Temple's inequality for a Coulomb potential with a 1/r⁴ core in three dimensions

(a) A particle in three dimensions has H = −∇² + V with V = 9/r⁴ − 8/r (ħ²/2m = 1). E₀ is its lowest energy. Enclose E₀ from the mean and variance of H in simple states, with a proved bound on the next level.
(b) As in (a), with V = 9/r⁴ − 20/r.

Bounds are rounded outwards (lower ones down, upper ones up), ρ is rounded down, and energy variances are rounded up. Gaps and percentages come from the rounded numbers as printed.

(a) The ground state has no node, so work among radial states. Here ∇²ψ = ψ″ + 2ψ′/r, with weight r².

Let E₁ be the bottom of the rest of the spectrum in this sector. The Kratzer potential V₀ = 6/r² − 10/r has levels eₙ = −25/(n + 3)². Since
  r⁴(V − V₀) = 2r³ − 6r² + 9 = (r − 2)²(2r + 2) + 1 ≥ 0
min–max gives E₁ ≥ −25/16.

If E₁ ≥ ρ, then (H − E₀)(H − ρ) ≥ 0, so a state of mean energy η < ρ and variance σ² gives Temple's bounds η − σ²/(ρ − η) ≤ E₀ ≤ η. Take ρ = −25/16.

For ψ = φ = r^(9/2) e^(−2r), (H + 4)ψ = (14/r − 99/(4r²) + 9/r⁴)φ. Averaging over the normalized φ², ⟨rⁿ⁺¹⟩/⟨rⁿ⟩ = (n + 12)/4, so ⟨1/r⁸⟩ = 512/51975, ⟨1/r⁶⟩ = 128/10395, ⟨1/r⁵⟩ = 64/3465, ⟨1/r⁴⟩ = 16/495, ⟨1/r³⟩ = 32/495, ⟨1/r²⟩ = 8/55 and ⟨1/r⟩ = 4/11. Then
  (ψ, (H + 4)ψ) = ⟨14/r − 99/(4r²) + 9/r⁴⟩ = 56/11 − 18/5 + 16/55 = 98/55
  ‖(H + 4)ψ‖² = ⟨196/r² − 693/r³ + 9801/(16r⁴) + 252/r⁵ − 891/(2r⁶) + 81/r⁸⟩ = 1568/55 − 224/5 + 99/5 + 256/55 − 192/35 + 1536/1925 = 6691/1925
so η = −4 + 98/55 = −122/55 and σ² = 6691/1925 − (98/55)² < 0.301. Thus E₀ ≥ −122/55 − 0.301/(−25/16 + 122/55) > −2.68.

So −2.68 ≤ E₀ ≤ −2.21, a gap of 36% of the zero-point energy (1.31). Numerically (uncertified) E₀ ≈ −2.329. On the same scale the lower bound misses it by 27%, and the upper by 9.1%. With the numerical E₁ ≈ −1.229 for ρ, this state would give about −2.522 (uncertified).

(b) The Kratzer potential V₀ = 12/r² − 128/(5r) has levels eₙ = −4096/(25(n + 4)²). Since
  r⁴(V − V₀) = 28r³/5 − 12r² + 9 = (r − 3/2)²(28r/5 + 39/10) + (9/10)(r − 1/2)² ≥ 0
min–max gives E₁ ≥ −4096/625.

Take ρ = −33/5.

For ψ = φ = r⁷ e^(−5r), (H + 25)ψ = (60/r − 56/r² + 9/r⁴)φ. Averaging over the normalized φ², ⟨rⁿ⁺¹⟩/⟨rⁿ⟩ = (n + 17)/10, so ⟨1/r⁸⟩ = 15625/81081, ⟨1/r⁶⟩ = 3125/18018, ⟨1/r⁵⟩ = 625/3276, ⟨1/r⁴⟩ = 125/546, ⟨1/r³⟩ = 25/84, ⟨1/r²⟩ = 5/12 and ⟨1/r⟩ = 5/8. Then
  (ψ, (H + 25)ψ) = ⟨60/r − 56/r² + 9/r⁴⟩ = 75/2 − 70/3 + 375/182 = 4430/273
  ‖(H + 25)ψ‖² = ⟨3600/r² − 6720/r³ + 3136/r⁴ + 1080/r⁵ − 1008/r⁶ + 81/r⁸⟩ = 1500 − 2000 + 28000/39 + 18750/91 − 25000/143 + 15625/1001 = 795125/3003
so η = −25 + 4430/273 = −2395/273 and σ² = 795125/3003 − (4430/273)² < 1.46. Thus E₀ ≥ −2395/273 − 1.46/(−33/5 + 2395/273) > −9.45.

So −9.45 ≤ E₀ ≤ −8.77, a gap of 20% of the zero-point energy (3.46). Numerically (uncertified) E₀ ≈ −8.873. On the same scale the lower bound misses it by 17%, and the upper by 3.0%. With the numerical E₁ ≈ −5.313 for ρ, this state would give about −9.195 (uncertified).